Interstitial ordering on the simple cubic lattice, with a hard core, V₂, V₄ and V₅

The infinite simple cubic lattice consists of the integer points (x, y, z), with metric R² = x² + y² + z². Each site has an occupation n = 0 or 1, and H = Σ V nᵢnⱼ, counting each pair once, with couplings labelled by symmetry class. No two particles may form a pair of class 1. The particles model guest atoms in the tetrahedral holes of an fcc metal, ignoring any lower symmetry of the host.

class | R² | example | pairs per site
1 | 1 | (0,0,0) to (1,0,0) | 3
2 | 2 | (0,0,0) to (1,1,0) | 6
4 | 4 | (0,0,0) to (2,0,0) | 3
5 | 5 | (0,0,0) to (2,1,0) | 12

Bound the least energy per site E₀ at each filling θ from 0 to close packing, for (V₂, V₄, V₅) = (10, 8, −9), (10, −2, 1), (6, 1, 4) and (20, 8, 1).

With spatial averages θ = ⟨n⟩ and P = ⟨nᵢnⱼ⟩, the energy per site is E = 6V₂P₂ + 3V₄P₄ + 12V₅P₅. An inequality that holds in every state of a small cluster can be averaged over all the cluster's symmetry images. That makes it a linear constraint on these moments in any configuration, periodic or not. Below, a, b, c, … are the values on a cluster's sites, in order, and brackets give the classes of their pairs. Coexisting domains of two structures attain the chord between their points (θ, E). Kanamori's method proves a chord to be E₀ by writing E minus the chord as a sum of nonnegative terms.

For (10, 8, −9), E = 60P₂ + 24P₄ − 108P₅. A search of periodic cells suggests these structures, with moments (θ, P₂, P₄, P₅):
I: the empty lattice; (0, 0, 0, 0); E = 0
II: particles only at (0,0,0), (2,1,0), (1,2,0), (1,0,1), (3,1,1), (0,2,1), (1,1,2), (0,1,3), with periods (2,2,2), (2,−2,2), (−2,2,2) (32-site cell); (1/4, 1/16, 0, 1/8); E = −39/4
III: particles only where x + y − z ≡ 0 mod 3 (3-site cell); (1/3, 1/6, 0, 1/6); E = −8
IV: particles only where x + y + z ≡ 0 mod 2 (2-site cell); (1/2, 1/2, 1/2, 0); E = 42

On the triangle a (0,0,0), b (2,0,0), c (1,2,0) [ab in class 4; ac, bc in 5], the integer N = a+b−c has ⟨N⟩ = θ and ⟨N²⟩ = 3θ + 2P₄ − 4P₅, so N(N−1) ≥ 0 gives L₁ = θ + P₄ − 2P₅ ≥ 0.
On the 5-site cluster a (−1,0,0), b (0,0,0), c (1,0,0), d (0,2,0), e (0,0,1) [ab, bc, be excluded; ae, ce in 2; ac, bd in 4; ad, cd, de in 5], N = a+b+c−d+e has ⟨N⟩ = 3θ and ⟨N²⟩ = 5θ + 4P₂ − 6P₅, so N(N−1) ≥ 0 gives L₂ = θ + 2P₂ − 3P₅ ≥ 0.
Chord I–II is exact, as E + 39θ = 9L₁ + 30L₂ + 15P₄ ≥ 0.
On a (0,−1,0), b (−1,0,0), c (0,0,0), d (1,0,0), e (0,1,0), f (0,0,2) [ac, bc, cd, ce excluded; ab, ad, be, de in 2; ae, bd, cf in 4; af, bf, df, ef in 5], N = a+b+2c+d+e−f has ⟨N⟩ = 5θ and ⟨N²⟩ = 9θ + 8P₂ − 8P₅, so (N−1)(N−2) ≥ 0 gives L₃ = 1 − 3θ + 4P₂ − 4P₅ ≥ 0.
Chord II–III is exact, as E − (21θ − 15) = 24L₁ + 15L₃ ≥ 0.
On (0,0,0), (1,0,0), (2,1,0) [ab excluded; bc in 2; ac in 5], (a+b−c)(a+b−c−1) ≥ 0 gives L₄ = θ − P₂ − P₅ ≥ 0.
On (0,0,0), (1,0,0), (2,0,0) [ab, bc excluded; ac in 4], (a+b+c−1)(a+b+c−2) ≥ 0 gives L₅ = 1 − 3θ + P₄ ≥ 0.
On the square a (0,0,0), b (1,0,0), c (0,1,0), d (1,1,0) [ab, ac, bd, cd excluded; ad, bc in 2], N = a+b+c+d has ⟨N⟩ = 4θ and ⟨N²⟩ = 4θ + 4P₂, so (N−1)(N−2) ≥ 0 gives L₆ = 1 − 4θ + 2P₂ ≥ 0.
Chord III–IV is exact, as E − (300θ − 108) = 108L₄ + 24L₅ + 84L₆ ≥ 0.
Also 1/2 − θ = L₄ + (1/2)L₆ + P₅, so IV is close-packed.

So at chemical potential μ the ground state has θ = 1/4 for −39 < μ < 21 and θ = 1/3 for 21 < μ < 300. A linear program at fixed θ also bounds E₀, starting from the range that the one-site moment leaves each term alone (Fréchet's inequalities). The table gives its bound at the θ of II, III and IV as larger clusters are admitted, and the worst gap there, relative to |E| = 42 of IV.

θ | 1/4 | 1/3 | 1/2 | gap
each term alone (Fréchet) | −27 | −36 | −54 | 229%
plus L on ≤ 3 sites | −21 | −28 | −42 | 200%
plus L on ≤ 4 sites | −21 | −8 | 42 | 27%
plus L on ≤ 5 sites | −39/4 | −8 | 42 | 0
plus L on ≤ 6 sites | −39/4 | −8 | 42 | 0

For (10, −2, 1), E = 60P₂ − 6P₄ + 12P₅. The candidates are:
I: θ = 0, E = 0
V: particles only at (0,0,0), with periods (1,1,1), (1,−1,1), (−1,1,1) (4-site cell); (1/4, 0, 1/4, 0); E = −3/2
IV: θ = 1/2, E = 27

On (0,0,0), (2,0,0) [in class 4], L₇ = ⟨b(1−a)⟩ = θ − P₄ ≥ 0.
Chord I–V is exact, as E + 6θ = 6L₇ + 60P₂ + 12P₅ ≥ 0.
Chord V–IV is exact, as E − (114θ − 30) = 30L₆ + 6L₇ + 12P₅ ≥ 0.
So θ = 1/4 for −6 < μ < 114. At θ = 1/2 the linear program's bound, with Fréchet's inequalities always kept, drops from 27 to 9/2 without L₆. No other single L matters there.

For (6, 1, 4), E = 36P₂ + 3P₄ + 48P₅. The candidates are:
I: θ = 0, E = 0
VI: particles only at (0,0,0), (1,1,3), with periods (2,2,0), (2,0,2), (0,2,2) (16-site cell); (1/8, 0, 0, 0); E = 0
V: θ = 1/4, E = 3/4
VII: particles only where 3x + 5y − z ≡ 0, 2, 4, 6, 8 mod 12 (12-site cell); (5/12, 1/3, 1/3, 0); E = 13
IV: θ = 1/2, E = 39/2

Chord I–VI is exact, as E = 36P₂ + 3P₄ + 48P₅ ≥ 0.
On a (0,−1,0), b (1,−1,0), c (−1,0,0), d (0,0,0), e (1,0,0), f (2,0,0), g (−1,1,0), k (0,1,0), l (1,1,0), m (2,1,0), o (0,2,0), p (1,2,0), add these lines, whose means follow the arrows:
  −(a + b + c + f + g + m + o + p) − 2(d + e + k + l) → −16θ
  2(dl + ek) + ac + ae + bd + bf + ck + dg + em + fl + go + kp + lo + mp → 16P₂
  ak + bl + ce + df + do + ep + gl + km → 8P₄
  af + ag + al + bc + bk + bm + cl + co + dm + dp + eg + eo + fk + fp + gp + mo → 16P₅
Over 257 allowed states the least sum is −2, so L₈ = 1 − 8θ + 8P₂ + 4P₄ + 8P₅ ≥ 0.
Chord VI–V is exact, as E − (6θ − 3/4) = (3/4)L₈ + 30P₂ + 42P₅ ≥ 0.
On a cluster of 10 sites, optimized weights (not listed), checked on all 152 allowed states, give L₉ = 11 − 48θ + 23P₂ + 4P₄ + 14P₅ ≥ 0.
Chord V–VII is exact, as E − ((147/2)θ − 141/8) = (75/8)L₆ + (3/4)L₉ + (75/2)P₅ ≥ 0.
On a (−1,0,0), b (0,0,0), c (1,0,0), d (0,2,0) [ab, bc excluded; ac, bd in 4; ad, cd in 5], N = a+b+c+d has ⟨N⟩ = 4θ and ⟨N²⟩ = 4θ + 4P₄ + 4P₅, so (N−1)(N−2) ≥ 0 gives L₁₀ = 1 − 4θ + 2P₄ + 2P₅ ≥ 0.
Chord VII–IV is exact, as E − (78θ − 39/2) = 18L₆ + (3/2)L₁₀ + 45P₅ ≥ 0.
So θ = 1/8 for 0 < μ < 6, θ = 1/4 for 6 < μ < 147/2 and θ = 5/12 for 147/2 < μ < 78. At θ = 1/2 the linear program's bound drops from 39/2 to 861/46 without L₆. No other single L matters there.

For (20, 8, 1), E = 120P₂ + 24P₄ + 12P₅. The candidates are:
I: θ = 0, E = 0
VI: θ = 1/8, E = 0
VIII: particles only where 3x + y + 2z ≡ 0 mod 7 (7-site cell); (1/7, 0, 0, 1/28); E = 3/7
IX: particles only where 2x + 3y − z ≡ 0 mod 6 (6-site cell); (1/6, 0, 1/18, 1/72); E = 3/2
V: θ = 1/4, E = 6
III: θ = 1/3, E = 22
IV: θ = 1/2, E = 72

Chord I–VI is exact, as E = 120P₂ + 24P₄ + 12P₅ ≥ 0.
On a (0,−1,−1), b (−1,0,−1), c (0,0,−1), d (1,0,−1), e (0,1,−1), f (0,−1,0), g (1,−1,0), k (−1,0,0), l (0,0,0), m (1,0,0), o (2,0,0), p (−1,1,0), r (0,1,0), s (1,1,0), t (0,2,0), u (0,−1,1), v (−1,0,1), w (0,0,1), β (1,0,1), γ (0,1,1), add:
  −(f + g + k + p) − 2(c + d + e + o + s + t + w + β + γ) − 3(m + r) − 4l → −32θ
  2(cf + ck + cm + cr + de + dl + ds + el + es + fw + go + kw + ls + lβ + lγ + mr + mw + pt + rw + sβ + sγ + βγ) + ad + ag + al + be + bl + bp + dg + do + ep + et + fm + gl + gu + gβ + kr + lp + lu + lv + os + oβ + pv + pγ + st + tγ + uβ + vγ → 70P₂
  2(ae + bd + cw + fr + gs + km + lo + lt + ps + uγ + vβ) + au + bv + dβ + eγ → 26P₄
  ar + bm + co + ct + dk + ef + fo + fγ + gr + kt + kβ + mp + mt + mv + or + ow + ru + tw − (fp + gk) → 16P₅
  dr + em + mγ + rβ − (ak + bf + fv + ku) → 0, in a further class 3, with R² = 3
  ao + bt + dp + dt + eg + eo + gγ + ou + oγ + pβ + tv + tβ − (ap + aβ + bg + bγ + du + ev + gv + pu) − 2(av + bu) → 0, in a further class 6, with R² = 6
Over 21,263 allowed states the least sum is −4, so L₁₁ = 2 − 16θ + 35P₂ + 13P₄ + 8P₅ ≥ 0.
Chord VI–VIII is exact, as E − (24θ − 3) = (3/2)L₁₁ + (135/2)P₂ + (9/2)P₄ ≥ 0.
On the centred octahedron a (0,0,−1), b (0,−1,0), c (−1,0,0), d (0,0,0), e (1,0,0), f (0,1,0), g (0,0,1) [ad, bd, cd, de, df, dg excluded; ab, ac, ae, af, bc, be, bg, cf, cg, ef, eg, fg in 2; ag, bf, ce in 4], N = a+b+c+d+e+f+g has ⟨N⟩ = 7θ and ⟨N²⟩ = 7θ + 24P₂ + 6P₄, so (N−1)(N−2) ≥ 0 gives L₁₂ = 1 − 7θ + 12P₂ + 3P₄ ≥ 0.
On a cluster of 20 sites, optimized weights (not listed), checked on all 8,081 allowed states, give L₁₃ = 37 − 272θ + 882P₂ + 132P₄ + 72P₅ ≥ 0.
Chord VIII–IX is not proved: E − (45θ − 11673/1918) = (120/959)L₈ + (495/959)L₁₁ + (1341/959)L₁₂ + (183/1918)L₁₃ ≥ 0 falls 165/1918 short, at moments (148/959, 2/2877, 23/959, 383/23016) for which no structure was found.
Chord IX–V is exact, as E − (54θ − 15/2) = (3/2)L₈ + 6L₁₂ + 36P₂ ≥ 0.
On a (0,0,0), b (1,0,0), c (2,0,0), d (0,1,0), e (1,1,0) [ab, ad, bc, be, de excluded; ae, bd, ce in 2; ac in 4; cd in 5], N = a+b+c+d+e has ⟨N⟩ = 5θ and ⟨N²⟩ = 5θ + 6P₂ + 2P₄ + 2P₅, so (N−1)(N−2) ≥ 0 gives L₁₄ = 1 − 5θ + 3P₂ + P₄ + P₅ ≥ 0.
On the sites of L₁₂, N = a+b+c+2d+e+f+g has ⟨N⟩ = 8θ and ⟨N²⟩ = 10θ + 24P₂ + 6P₄, so (N−2)(N−3) ≥ 0 gives L₁₅ = 1 − 5θ + 4P₂ + P₄ ≥ 0.
Chord V–III is exact, as E − (192θ − 42) = 18L₆ + 12L₁₄ + 12L₁₅ ≥ 0.
Chord III–IV is exact, as E − (300θ − 78) = 12L₅ + 60L₆ + 6L₁₀ ≥ 0.
So θ = 1/8 for 0 < μ < 24, θ = 1/4 for 54 < μ < 192 and θ = 1/3 for 192 < μ < 300. This leaves out the structures next to an unproved chord. At θ = 1/2 the linear program's bound drops from 72 to 66 without L₆. No other single L matters there.

The searches whose results were kept took 1 s.